Building the Kantorovich potential of four electrons on 8 sites of a square lattice

A finite lattice model has four electrons, at most one per site. The sites are A (1,0), B (2,0), C (0,1), D (1,1), E (2,1), F (0,2), G (1,2), H (2,2):

    A B
  C D E
  F G H

The gate-screened pair energy 120(1/r − 1/√(r² + 36)) is rounded to w = 100, 65, 41, 35, 24 at squared distances r² = 1, 2, 4, 5, 8. The mean occupations are ρ = A 0.6, B 0.6, C 0.4, D 0.8, E 0.2, F 0.8, G 0.4, H 0.2. A plan is a mixture of configurations (lists of occupied sites) with these means, and V is the least mean repulsion of any plan. No quantum state with these occupations has less.

The pair energies are
    B  C   D   E   F   G   H
A 100 65 100  65  35  41  35
B     35  65 100  24  35  41
C        100  41 100  65  35
D            100  65 100  65
E                 35  65 100
F                    100  41
G                        100

Given any potential u on the sites, call a configuration's repulsion minus its sum of u its net energy. If c is the lowest of the 70 net energies, averaging gives V ≥ c + Σ u_i ρ_i. Start from the Hartree potential Σ_{j≠i} w_ij ρ_j, rounded: u = A 230, B 187, C 261, D 264, E 269, F 183, G 265, H 204. The lowest is ACEG, with c = 342 − 230 − 261 − 269 − 265 = −683, so V ≥ −683 + 912.8 = 229.8.

If every lowest configuration has at most k electrons in a set S, but ρ(S) > k, raising u on S by δ gains δ(ρ(S) − k), until a fuller configuration ties. Each step scans many sets for an S with a large gain. It lists the configurations that are lowest, then one that ties with them soonest and its present net energy.
1. S = ABCDF has ρ = 3.2 but gets 2 from ACEG. ABCG has 3 there, at 341 − 230 − 187 − 261 − 265 = −602, so δ = 81. Now u = (311, 268, 342, 345, 269, 264, 265, 204), c = −845, V ≥ 327.
2. S = ADFG has ρ = 2.6 but gets 2 from ABCG, ACEF, ACEG. ABDF has 3 there, at 389 − 311 − 268 − 345 − 264 = −799, so δ = 46. Now u = (357, 268, 342, 391, 269, 310, 311, 204), c = −937, V ≥ 354.6.
3. S = BCDEFGH has ρ = 3.4 but gets 3 from ABCG, ABDF, ACEF, ACEG. BCDF has 4 there, at 389 − 268 − 342 − 391 − 310 = −922, so δ = 15. Now u = (357, 283, 357, 406, 284, 325, 326, 219), c = −982, V ≥ 360.6.
4. S = BEFGH has ρ = 2.2 but gets 2 from ABCG, ABDF, ACEF, ACEG, BCDF. ABFG has 3 there, at 335 − 357 − 283 − 325 − 326 = −956, so δ = 26. Now u = (357, 309, 357, 406, 310, 351, 352, 245), c = −1034, V ≥ 365.8.
5. S = H has ρ = 0.2 but gets none from ABCG, ABDF, ABFG, ACEF, ACEG, BCDF. ADFH has 1 there, at 341 − 357 − 406 − 351 − 245 = −1018, so δ = 16. Now u = (357, 309, 357, 406, 310, 351, 352, 261), c = −1034, V ≥ 369.
6. S = DG has ρ = 1.2 but gets at most 1 from ABCG, ABDF, ABFG, ACEF, ACEG, ADFH, BCDF. BDFG has 2 there, at 389 − 309 − 406 − 351 − 352 = −1029, so δ = 5. Now u = (357, 309, 357, 411, 310, 351, 357, 261), c = −1039, V ≥ 370.

The lowest configurations can now be mixed into ρ, and such a plan attains the bound:
probability | configuration | repulsion | sum of u
0.2 | ABDF | 100 + 100 + 35 + 65 + 24 + 65 = 389 | 1428
0.2 | ACEG | 65 + 65 + 41 + 41 + 65 + 65 = 342 | 1381
0.2 | ADFH | 100 + 35 + 35 + 65 + 65 + 41 = 341 | 1380
0.2 | BCDF | 35 + 65 + 24 + 100 + 100 + 65 = 389 | 1428
0.2 | BDFG | 65 + 24 + 35 + 65 + 100 + 100 = 389 | 1428
Hence V = 0.2·389 + 0.2·342 + 0.2·341 + 0.2·389 + 0.2·389 = 370, which is 86.52 below the mean field, Σ_{i<j} w_ij ρ_i ρ_j = 456.52. Relative to that 86.52, the gap was 162% initially, 50% after step 1, 11% after step 3 and 1.2% after step 5.

Other starting points would have given:
trial potential | u, rounded | lowest | V ≥ | gap
zero | 0, 0, 0, 0, 0, 0, 0, 0 | ABFH, BCFH | 276 | 109%
the Fermi–Amaldi potential, 3/4 of Σ_{j≠i} w_ij ρ_j | 173, 141, 196, 198, 202, 137, 198, 153 | ACEG | 258 | 129%
the potential of ρ less the one unit of charge nearest the site (its own first) | 190, 147, 201, 244, 189, 163, 205, 131 | ACEG | 311.2 | 68%